A ±J spin glass on the square tube, repeating every 20 sites

The infinite square tube consists of the integer points (x, y, z) with y and z each 0 or 1, with metric R² = x² + y² + z². Spins σ = ±1 have H = −Σ J σσ′, with bonds on the pairs at R² = 1. The couplings have period (5,0,0). A cell's sites are a (0,0,0), b (1,0,0), c (2,0,0), d (3,0,0), e (4,0,0), f (0,1,0), g (1,1,0), h (2,1,0), i (3,1,0), j (4,1,0), k (0,0,1), l (1,0,1), m (2,0,1), n (3,0,1), o (4,0,1), p (0,1,1), q (1,1,1), r (2,1,1), s (3,1,1), t (4,1,1). Two letters name a bond, which may cross into the next cell. Unless listed, J = 1.

Sample 1: J = −1 on ak, cm, de, ej, jt, ko, kp, ns, pq.
Sample 2: J = −1 on bg, de, lm, lq, mn, ot.
Sample 3: J = −1 on ae, bg, ch, fp, ko, no, ot, pt, rs, st.
Sample 4: J = −1 on ae, cd, cm, eo, gq, qr.

Bound each sample's ground-state energy per cell, E₀, over all configurations of the infinite lattice.

Per cell, E = −S + 2W, where S is the sum of the strengths |J|, and W is that sum over the broken (positive) terms. A loop with a negative product of J is frustrated: it must break a bond. If such loops are weighted so that those through each term add to at most its strength, their total weight is at most W. Those tried here repeat no letter, and loops must close in the infinite lattice.

Sample 1 has S = 40. Its shortest candidates have 4 terms (ablk, aejf, bcml, cdnm, chrm, deon, disn, fgqp, fjtp, ijts, mnsr, nots), and the best weights give W ≥ 6. Breaking bl, dn, fg, fj, mr, st in every cell would pay for these, but gives abgqlk no break. Allowing up to 6 terms (64 candidates) gives 7.
The certificate puts weight 1 on ablk, aejf, deon, fgqp, ijts, mnsr, chrqlm. So E₀ ≥ −40 + 2·7 = −26.
Setting σ = +1 only on j, k breaks cm, de, fj, ij, kl, ns, pq, so W = 7 and E₀ = −26. The shortest loops proved 86% of W. A ground state can break terms with spare strength only at zero density, and here these are bc, bg, cd, di, gh, hi, ko, kp, ot, pt.

Sample 2 has S = 40. Its shortest candidates have 4 terms (abgf, bchg, bcml, cdnm, deji, deon, ejto, klqp, kotp, mnsr, nots), and the best weights give W ≥ 11/2. Breaking bg, cm, kp, ns in every cell and de, ej, eo in 1/2 of the cells would pay for these, but gives afpqlk no break. Allowing up to 6 terms (63 candidates) gives 6.
The certificate puts weight 1 on abgf, bcml, ejto, klqp, mnsr, aednok. So E₀ ≥ −40 + 2·6 = −28.
Setting σ = +1 on the whole cell breaks bg, de, lm, lq, mn, ot, so W = 6 and E₀ = −28. The shortest loops proved 92% of W. Strength is spare on cd, ch, di, fj, fp, gh, gq, hi, hr, ij, is, pt, qr, st.

Sample 3 has S = 40. Its shortest candidates have 4 terms (abgf, aejf, afpk, bgql, cdih, chrm, deon, ejto, fgqp, hisr, ijts, kotp, mnsr, nots), and the best weights give W ≥ 7. Breaking af, ch, de, gq, ij, ot, rs in every cell would pay for these, but gives bghrml no break. Allowing up to 6 terms (70 candidates) gives 8.
The certificate puts weight 1 on aejf, cdih, deon, fgqp, ijts, kotp, mnsr, bghrql. So E₀ ≥ −40 + 2·8 = −24.
Setting σ = +1 only on o, s breaks ae, bg, ch, eo, fp, is, ns, pt, so W = 8 and E₀ = −24. The shortest loops proved 88% of W. Strength is spare on ab, ak, bc, cm, kl, lm.

Sample 4 has S = 40. Its shortest candidates have 4 terms (aejf, bcml, bgql, cdih, chrm, deon, ejto, fgqp, lmrq), and the best weights give W ≥ 5. Breaking ae, ch, eo, gq, lm in every cell would pay for these, but gives bghrql no break. Allowing up to 6 terms (61 candidates) gives 6.
The certificate puts weight 1 on aejf, chrm, deon, fgqp, bcdihg, lmnsrq. So E₀ ≥ −40 + 2·6 = −28.
Setting σ = +1 on the whole cell breaks ae, cd, cm, eo, gq, qr, so W = 6 and E₀ = −28. The shortest loops proved 83% of W. Strength is spare on ab, ak, bl, ij, is, jt, kl, ko, kp, ot, pt, st.

All this took 2 s.